Free energy of the Blume–Capel model on a two-dimensional net with coordination 3, 5 and 6

The infinite net has sites A, B and C in each cell (x,y). The bonds are A–B, A–C(−1,−1), A–C(−1,1), B–B(0,1), B–C, B–C(0,−1), B–C(0,1) and their translates, where a bare letter means cell 0. Each site has a spin σ = +1, 0 or −1. The Boltzmann weight has a factor (2/3)^(σᵢσⱼ) for each bond and (1/2)^(σᵢ²) for each site. Z sums these weights on a box of N sites with free boundaries. Bound p = lim (ln Z)/N, which is −βf per site.

Bounds are rounded outwards (lower ones down, upper ones up). Gaps and percentages come from the printed numbers.

Give the states +, 0, − independent probabilities (1/4, 1/2, 1/4) on every site. By Gibbs–Bogoliubov, p is at least any state's entropy plus its mean log weight, here 1.0397 + (1/2) ln(1/2), so p ≥ 0.6931.

Order the sites by y, then x, then letter, and write the weight as a product of one factor W per site, which depends on that site and on a few earlier ones, its shield. Summing over the last site turns its W into a number R(shield), and so on backwards, so each site multiplies Z by between min R and max R. Moving a positive factor from some sites in one W to their translates in another leaves p unchanged, and can make R more even. Each site is numbered 0, and its shield 1, 2, … is the first k of its list, but always includes those before the semicolon, with which it interacts.
A: C(−1,−1); B(0,−1), B(−1,0), C(0,−1), C(−1,0), A(1,−1), C(−2,0)
B: A, C(0,−1), B(0,−1); A(1,−1), C(−1,0), B(1,−1), C(1,−1)
C: B, A(1,−1), B(0,−1); C(−1,0), B(1,−1), C(1,−1), C(0,−1)
Shield states are listed up to reversing all spins.

With nothing moved, only the sites that interact with site 0 matter.
A: W = (2/3)^(σ₀σ₁) · (1/2)^(σ₀²), so R(+) = 1/3 + 1 + 3/4 = 25/12, R(0) = 2×1/2 + 1 = 2.
B: W = (2/3)^(σ₀σ₁ + σ₀σ₂ + σ₀σ₃) · (1/2)^(σ₀²), so R(+++) = 4/27 + 1 + 27/16 = 1225/432, R(++0) = R(+0+) = R(0++) = 2/9 + 1 + 9/8 = 169/72, R(+0−) = R(+−0) = R(0+−) = R(000) = 2×1/2 + 1 = 2, and otherwise R = 25/12.
C: W = (2/3)^(σ₀σ₁ + σ₀σ₂ + σ₀σ₃) · (1/2)^(σ₀²), so R(+++) = 4/27 + 1 + 27/16 = 1225/432, R(++0) = R(+0+) = R(0++) = 2/9 + 1 + 9/8 = 169/72, R(+0−) = R(+−0) = R(0+−) = R(000) = 2×1/2 + 1 = 2, and otherwise R = 25/12.
Hence 2 × 2 × 2 ≤ e^(3p) ≤ 25/12 × 1225/432 × 1225/432, and 0.693 ≤ p ≤ 0.940.

At k = 1, move factors from 1 of A to 0 of C; 2,3 of B to 0,1 of C and 1,3 of C to 0,3 of B.
A: W = (2/3)^(σ₀σ₁) · (1/2)^(σ₀²) · (20/21)^(σ₁²), so R(+) = 20/63 + 20/21 + 5/7 = 125/63, R(0) = 2×1/2 + 1 = 2.
B: W = (2/3)^(σ₀σ₁ + σ₀σ₂ + σ₀σ₃) · (1/2)^(σ₀²) · (8/9)^(−σ₀σ₃ + σ₂σ₃), so R(+++) = 64/27, R(++0) = 169/72, R(++−) = 1/3 + 9/8 + 243/256 = 1849/768, R(+0+) = 9/4, R(+00) = R(0+0) = 25/12, R(+0−) = 289/144, R(+−+) = 147/64, R(+−0) = R(0++) = R(000) = 2, R(+−−) = 16/27 + 8/9 + 1/3 = 49/27, R(0+−) = 289/128, R(00+) = 49/24.
C: W = (2/3)^(σ₀σ₁ + σ₀σ₂ + σ₀σ₃) · (1/2)^(σ₀²) · (21/20)^(σ₀²) · (9/8)^(σ₀σ₁ − σ₁σ₃), so R(+++) = 2.444, R(++0) = 2.313, R(++−) = 2.355, R(+0+) = 2.056, R(+00) = 2.094, R(+0−) = 2.314, R(+−+) = 0.350 + 0.889 + 0.622 = 1.861, R(+−0) = 2.057, R(+−−) = 0.997 + 1.125 + 0.350 = 2.472, R(0++) = 2.415, R(0+0) = R(00+) = 2.138, R(0+−) = R(000) = 2.050.
Hence, rounding outwards, 125/63 × 49/27 × 1.861 ≤ e^(3p) ≤ 2 × 1849/768 × 2.472, and 0.634 ≤ p ≤ 0.826.

At k = 3, move factors from 1 of A to 0 of C; 1,3 of B to 0,2 of A; 2,3 of B to 0,1 of C; 2,3 of C to 0,3 of A and 1,3 of C to 0,3 of B.
A: W = (2/3)^(σ₀σ₁) · (1/2)^(σ₀²) · (37/38)^(σ₁²) · (19/18)^(σ₀σ₂) · (16/15)^(σ₀σ₃), so R(+++) = 0.365 + 0.974 + 0.649 = 1.988, R(++0) = 2.008, R(++−) = 2.033, R(+0+) = 2.005, R(+00) = 2.029, R(+0−) = 2.057, R(+−+) = 2.024, R(+−0) = 2.052, R(+−−) = 0.288 + 0.974 + 0.822 = 2.084, R(0++) = 2.007, R(0+0) = 2.001, R(0+−) = 2.000, R(00+) = 2.002, R(000) = 2.000.
B: W = (2/3)^(σ₀σ₁ + σ₀σ₂ + σ₀σ₃) · (1/2)^(σ₀²) · (18/19)^(σ₁σ₃) · (12/13)^(σ₂σ₃) · (12/11)^(σ₀σ₃), so R(+++) = 2.369, R(++0) = 2.347, R(++−) = 0.349 + 1.144 + 0.936 = 2.429, R(+0+) = 2.154, R(+00) = R(0+0) = 2.083, R(+0−) = 2.115, R(+−+) = 2.105, R(+−0) = R(000) = 2.000, R(+−−) = 0.6699 + 0.9744 + 0.3543 ≈ 1.999, R(0++) = 2.099, R(0+−) = 2.171, R(00+) = 2.051.
C: W = (2/3)^(σ₀σ₁ + σ₀σ₂ + σ₀σ₃) · (1/2)^(σ₀²) · (38/37)^(σ₀²) · (13/12)^(σ₀σ₁) · (15/16)^(σ₂σ₃) · (11/12)^(σ₁σ₃), so R(+++) = 2.376, R(++0) = 2.314, R(++−) = 0.432 + 1.164 + 0.827 = 2.423, R(+0+) = 2.121, R(+00) = 2.082, R(+0−) = 2.215, R(+−+) = 2.036, R(+−0) = 2.030, R(+−−) = 2.199, R(0++) = 2.235, R(0+0) = R(00+) = 2.113, R(0+−) = 2.162, R(000) = 2×0.5135 + 1 = 2.027.
Hence, rounding outwards, 1.987 × 1.998 × 2.027 ≤ e^(3p) ≤ 2.085 × 2.429 × 2.423, and 0.695 ≤ p ≤ 0.836.

Next, arbitrary moved factors are optimized for each side separately, the lower one by a local search. The upper bound is then the Markov entropy decomposition, which replaces the entropy per site by that of a site given its shield. Gaps are relative to Δ = p − 0.6365, the gain over uniformly random states, which is 0.104 at the midpoint of the best bounds.
k | shield states | p ≥ | p ≤ | gap/Δ | time
1 | 30 | 0.706 | 0.772 | 63% | 0.2 s
2 | 33 | 0.708 | 0.770 | 60% | 0.2 s
3 | 42 | 0.712 | 0.765 | 51% | 0.2 s
4 | 123 | 0.734 | 0.746 | 12% | 0.2 s
5 | 366 | 0.7369 | 0.7437 | 6.5% | 0.4 s
6 | 1,095 | 0.7388 | 0.7424 | 3.5% | 1 s
7 | 3,282 | 0.7393 | 0.7412 | 1.8% | 14 s

Adding C(0,−1) for A, A(1,−1) for B and C(−1,0) for C at k = 4 divides the gap by 4.4, while adding B(0,−1) for A at k = 2 removes 6.1% of it. The Bethe approximation, 0.7455, lies 4.1% of Δ above the best upper bound. At k = 5, the upper bound is 0.940 with nothing moved, 0.8375 with one-site factors, 0.7443 with pairs and 0.7437 with triples, as with all factors.

The local distribution that attains the k = 7 upper bound has, uncertified, ⟨σᵢσⱼ⟩ = −0.107 and ⟨σᵢ²⟩ = 0.547, against 0 and 0.500 in the product state. With the weight (1/2)^(σᵢ²) changed to w^(σᵢ²), w = 5/11 gives p ≤ 0.6903 and w = 11/20 gives p ≤ 0.7945. As p is convex in ln w, with slope ⟨σᵢ²⟩, chords to p ≥ 0.7393 prove 0.514 ≤ ⟨σᵢ²⟩ ≤ 0.580, averaged over sites.